Proving the ground-state spin of a triangle of two-orbital ions with eight electrons as Hund's coupling varies

The cluster has six orbitals and eight electrons, with model parameters in eV:
- ions A, B and C: orbitals a and b at ε = 0; U = 2, J = 0.3
Each atom has Σ εᵢnᵢ + U Σ nᵢ↑nᵢ↓, plus Kanamori's (U − 5J/2)nᵢnⱼ − 2J Sᵢ·Sⱼ + J(c†ᵢ↑c†ᵢ↓cⱼ↓cⱼ↑ + h.c.) for each pair of its orbitals. The hopping −t Σσ (c†ᵢσ cⱼσ + h.c.) has t = 0.8 for A(a)–B(a), B(a)–C(a) and A(a)–C(a); t = 0.4 for A(b)–B(b), B(b)–C(b) and A(b)–C(b).

Let H(λ) be this Hamiltonian with J multiplied by λ. E(S) is the finite model's lowest energy with eight electrons and total spin S. Which spin is lowest at each point of 0.4 ≤ λ ≤ 1.2?

Lower bounds are rounded down, intervals where the spin is proved are rounded inwards, and those that contain a crossing outwards. Percentages come from the printed intervals.

Values on a grid prove nothing in between, but each E is a minimum of functions linear in λ, and so is concave. It therefore lies above the chord through any two lower bounds, between their points, and below the straight line ⟨H(λ)⟩ of any one trial state, whose slope is that state's energy of the J terms per unit λ. The lower bounds below come from verified Cholesky factorizations (the numbers of multiplets are 105 for S = 0, 105 for S = 1 and 15 for S = 2; 0.1 s in all), and the lines from the lowest state at each point, rounded upwards.

λ | E(0) ≥ | line above E(0) | E(1) ≥ | line above E(1) | E(2) ≥ | line above E(2)
0.4 | 10.0953 | 11.3228 − 3.0685λ | 10.2651 | 11.7056 − 3.6011λ | 10.4472 | 12.0718 − 4.0612λ
0.72 | 9.1023 | 11.3663 − 3.1442λ | 9.1032 | 11.7375 − 3.6585λ | 9.1447 | 12.0821 − 4.0795λ
0.8 | 8.8496 | 11.3891 − 3.1742λ | 8.8100 | 11.747 − 3.6711λ | 8.8181 | 12.0859 − 4.0845λ
1.2 | 7.5034 | 11.9103 − 3.6723λ | 7.3303 | 11.8005 − 3.7251λ | 7.1791 | 12.1131 − 4.1116λ

The lines above E(0) from λ = 0.4 and 0.72 meet at λ ≈ 0.57464, at a height of 9.5595. The nearest rival chord, under E(1), is at 9.6310 there and clears both ends too, so S = 0 on that whole interval. Between λ = 0.4 and 0.72, the chord under E(1) minus the line 11.3228 − 3.0685λ above E(0) goes from 0.1697 to −0.01028, which gives S = 0 from 0.4 up to 0.701. Between λ = 0.8 and 1.2, the chord under E(2) minus the line 11.747 − 3.6711λ above E(1) goes from 0.00798 to −0.16258, which gives S = 1 from 0.8 up to 0.8187. Between λ = 1.2 and 0.8, the chord under E(1) minus the line 12.1131 − 4.1116λ above E(2) goes from 0.15112 to −0.01382, which gives S = 2 from 1.2 down to 0.834. The points were chosen one at a time, each near the middle of a long stretch that was still open. Using every interval's chords and the lines from its two ends, they decide this much:

point added | proved | share of the range left open
0.4 and 1.2 | S = 0 on (0.4, 0.682); S = 2 on (0.859, 1.2) | 22%
0.8 | S = 0 on (0.4, 0.714); S = 1 on (0.73, 0.818); S = 2 on (0.822, 1.2) | 2.5%
0.72 | S = 0 on (0.4, 0.7213); S = 1 on (0.7222, 0.8187); S = 2 on (0.8216, 1.2) | 0.48%

The singlet and the triplet cross somewhere in 0.7213 ≤ λ ≤ 0.7222. At λ = 0.72 their lines' slopes are −3.1442 and −3.6585, so raising λ favours the triplet. The triplet and the quintet cross somewhere in 0.8187 ≤ λ ≤ 0.8216. At λ = 0.8 their lines' slopes are −3.6711 and −4.0845, so raising λ favours the quintet.